Bounds on ground-state correlations in the Hubbard model on the diamond chain with flux π at n = 1

Spin-½ electrons move on an infinite one-dimensional lattice with sites A, B and C in each cell. Each cell's bonds, with the far end's cell offset in brackets, are A–B, A–C, B–A(1), with t = 1; C–A(1), with t = −1. Coordination numbers are 4 for A, and 2 for B and C.

  H = −Σ_bonds t T_ij + Σ_sites (U/2) q_i²,

with T_ij = Σ_σ (c†_iσ c_jσ + h.c.) and q_i = n_i − 1. Here U = 6. There is n = 1 electron per site, and e is the ground-state energy per site. What can be proved about ⟨q(A0)²⟩ and ⟨T(A0,B0)⟩ and about other local means, in any ground state averaged over the translations and point symmetries of H? Sites are named by position, so B1 is site B of cell 1.

Bounds and proved ranges are rounded outwards (lower ends down, upper ends up), and a tiny safety margin can shift even round values. Percentages and ratios come from the printed numbers.

Averaging also over spin rotations and the particle–hole symmetry changes none of the means bounded here. The state's expectation values (moments) have the given density, and obey four more kinds of constraint. Minimizing and maximizing a mean over all symmetric moments that do so is a semidefinite program, whose dual certifies the range. Symmetries may change signs of c, so within a type a hopping on a bond of opposite t counts with a minus sign.

Positivity: ⟨O†O⟩ ≥ 0 for every O on one bond, and for all linear combinations of the following. Operators are taken from windows: those of radius 0 to 4, counted in bonds, around the site A0 hold 1, 5, 7, 11 and 13 sites. The largest supplies c_i; b_i. That of radius 3 supplies S_i; {n_i, n_i²}; c_i c_i; c†_i c_j; c_i c_j; q_i c_j; S_i c_j; c†_i c_j c_j; S_i S_j; S_i c_l. Here a pair i, j is a bond; l is two bonds from i; b_iσ = (2n_i,−σ − 1)c_iσ; S is the spin. Adjoints and all spin components are included. Positivity is also imposed for all O on the sites A0 B0 C0 A1. These involve 841 moments and give e ≥ −0.5325.

Energy: a ground state lies below every trial state. Uncorrelated sites, filled at random so as to minimize just the on-site terms, have energy 0. A Hartree–Fock state (local spins up to 0.45, a net spin of 0.17 per site) gives e ≤ −0.4306. A matrix-product state of bond dimension 16 gives e ≤ −0.5134, with Sᶻ = 1/2 per cell. So the moments' energy is held below −0.5134.

Stationarity: ⟨[H, O]⟩ = 0 for every number-conserving O. A search among O of low degree gave 16 independent equations with no new moments, raising the bound to −0.5310. Examples follow. We write P_ij = c†_i↑ c†_i↓ c_j↓ c_j↑ + h.c., X_ij = Σ_σ (c†_iσ c_jσ + h.c.)(n_i,−σ − ½), Y_ij = Σ_σ (c†_iσ c_jσ + h.c.)(n_i,−σ − n_j,−σ)², S_ij = ½ c†_i σ c_j + h.c. (σ being the Pauli matrices) and R_kij = c†_k↑ c†_k↓ (c_i↓ c_j↑ + c_j↓ c_i↑) + h.c.
O = Σ_σ (n_i,−σ − ½) c†_iσ c_jσ − h.c., with i = A1, j = B1, gives after merging equivalent terms
  −1 + 2⟨q(A1)²⟩ − ⟨q(A1) q(B1)⟩ + 4⟨S(A1)·S(B1)⟩ + 2⟨P(A1,B1)⟩ + 3⟨Y(A1,B1)⟩ − 0.5⟨q(A1) T(B1,C1)⟩ + 2⟨S(A1)·S(B1,C1)⟩ + ⟨R(A1,B1,C1)⟩ − 0.5⟨q(A1) T(B0,B1)⟩ + 2⟨S(A1)·S(B0,B1)⟩ + ⟨R(A1,B0,B1)⟩ + 0.5⟨q(A1) T(C0,B1)⟩ − 2⟨S(A1)·S(C0,B1)⟩ − ⟨R(A1,C0,B1)⟩ = 0.
Without stationarity, the moments found at the lowest and highest ⟨q(A0)²⟩ make it −0.69 and 0.51.
O = Σ_σ (n_i,−σ − ½) c†_iσ c_jσ − h.c., with i = B1, j = A1, gives after merging equivalent terms
  −1 + 2⟨q(B1)²⟩ − ⟨q(A1) q(B1)⟩ + 4⟨S(A1)·S(B1)⟩ + 2⟨P(A1,B1)⟩ + 3⟨Y(A1,B1)⟩ + ⟨X(B0,B1)⟩ − ⟨X(C0,B1)⟩ − 0.5⟨q(B1) T(A1,A2)⟩ + 2⟨S(B1)·S(A1,A2)⟩ + ⟨R(B1,A1,A2)⟩ = 0.
From the best trial state's unrounded means these terms are about −1.00, 0.23, 0.05, −1.07, 0.09, 1.76, 0.05, 0.05, 0.05, −0.31 and 0.10, which cancel to two decimals. Without stationarity, the moments found at the lowest and highest ⟨q(A0)²⟩ make it −0.45 and 0.37.

Stability: the state is a ground state of H − μN for some chemical potential μ, so ⟨O†[H − μN, O]⟩ ≥ 0. This is imposed for linear combinations of one-site operators from the window of radius 3. Particle–hole symmetry allows μ = 0, so they may add or remove particles. For Hermitian O it is the sum rule ⟨[O, [H, O]]⟩ ≥ 0:
  O = q(A0) gives 4⟨T(A0,B0)⟩ ≥ 0.

The table has the proved ranges as constraints are added, and then as some are weakened again.
constraints | ⟨q(A0)²⟩ | ⟨T(A0,B0)⟩ | seconds
single bonds and energy | 0.010 to 0.684 | 0.408 to 2.000 | <0.1
positivity and energy | 0.133 to 0.267 | 0.603 to 0.818 | 7
+ stationarity | 0.181 to 0.236 | 0.673 to 0.759 | 8
+ stability | 0.181 to 0.236 | 0.673 to 0.759 | 8
all four, with the mean-field ceiling −0.4306 | 0.140 to 0.303 | 0.542 to 0.819 | 7
no energy ceiling | 0.000 to 0.348 | −0.001 to 0.840 | 6
no energy ceiling and no stability | 0.000 to 1.000 | −0.879 to 0.870 | 6
For ⟨q(A0)²⟩, stationarity narrows the range by 59%. With no ceiling it is 6.3 times as wide, and there stability cuts 65% of the range. For ⟨T(A0,B0)⟩, stationarity narrows the range by 60%. With no ceiling it is 9.8 times as wide, and there stability cuts 52% of the range.

With all constraints, the proved ranges are these, beside uncertified values.
mean | bonds apart | proved range | best trial state | mean field
⟨q(A0)²⟩ | 0 | 0.181 to 0.236 | 0.200 | 0.194
⟨q(B0)²⟩ | 0 | 0.101 to 0.134 | 0.114 | 0.103
⟨T(A0,B0)⟩ | 1 | 0.673 to 0.759 | 0.707 | 0.623
⟨S(A0)·S(B0)⟩ | 1 | −0.287 to −0.217 | −0.267 | −0.211
⟨S(B0)·S(B1)⟩ | 2 | −0.089 to 0.207 | 0.159 | 0.199
⟨S(B0)·S(C0)⟩ | 2 | −0.108 to 0.196 | 0.186 | 0.199
⟨S(A0)·S(A1)⟩ | 2 | −0.015 to 0.161 | 0.091 | 0.153
⟨q(A0) q(B0)⟩ | 1 | −0.057 to −0.039 | −0.047 | −0.049
⟨q(B0) q(C0)⟩ | 2 | −0.027 to 0.018 | −0.005 | 0.000
⟨q(A0) q(A1)⟩ | 2 | −0.045 to 0.031 | −0.005 | 0.000
⟨q(B0) q(C1)⟩ | 2 | −0.031 to 0.025 | −0.004 | −0.001
⟨P(A0,B0)⟩ | 1 | 0.041 to 0.055 | 0.047 | 0.049

The sign of the spin correlation is antiferromagnetic for ⟨S(A0)·S(B0)⟩, and left open for ⟨S(B0)·S(B1)⟩, ⟨S(B0)·S(C0)⟩ and ⟨S(A0)·S(A1)⟩. The ranges prove, for instance, ⟨q(A0)²⟩ > ⟨q(B0)²⟩. They exclude the mean-field value of ⟨T(A0,B0)⟩, ⟨S(A0)·S(B0)⟩ and ⟨S(B0)·S(C0)⟩. The energy itself is known to 3.4% of the 0.5134 gained over the uncorrelated sites: −0.5310 ≤ e ≤ −0.5134.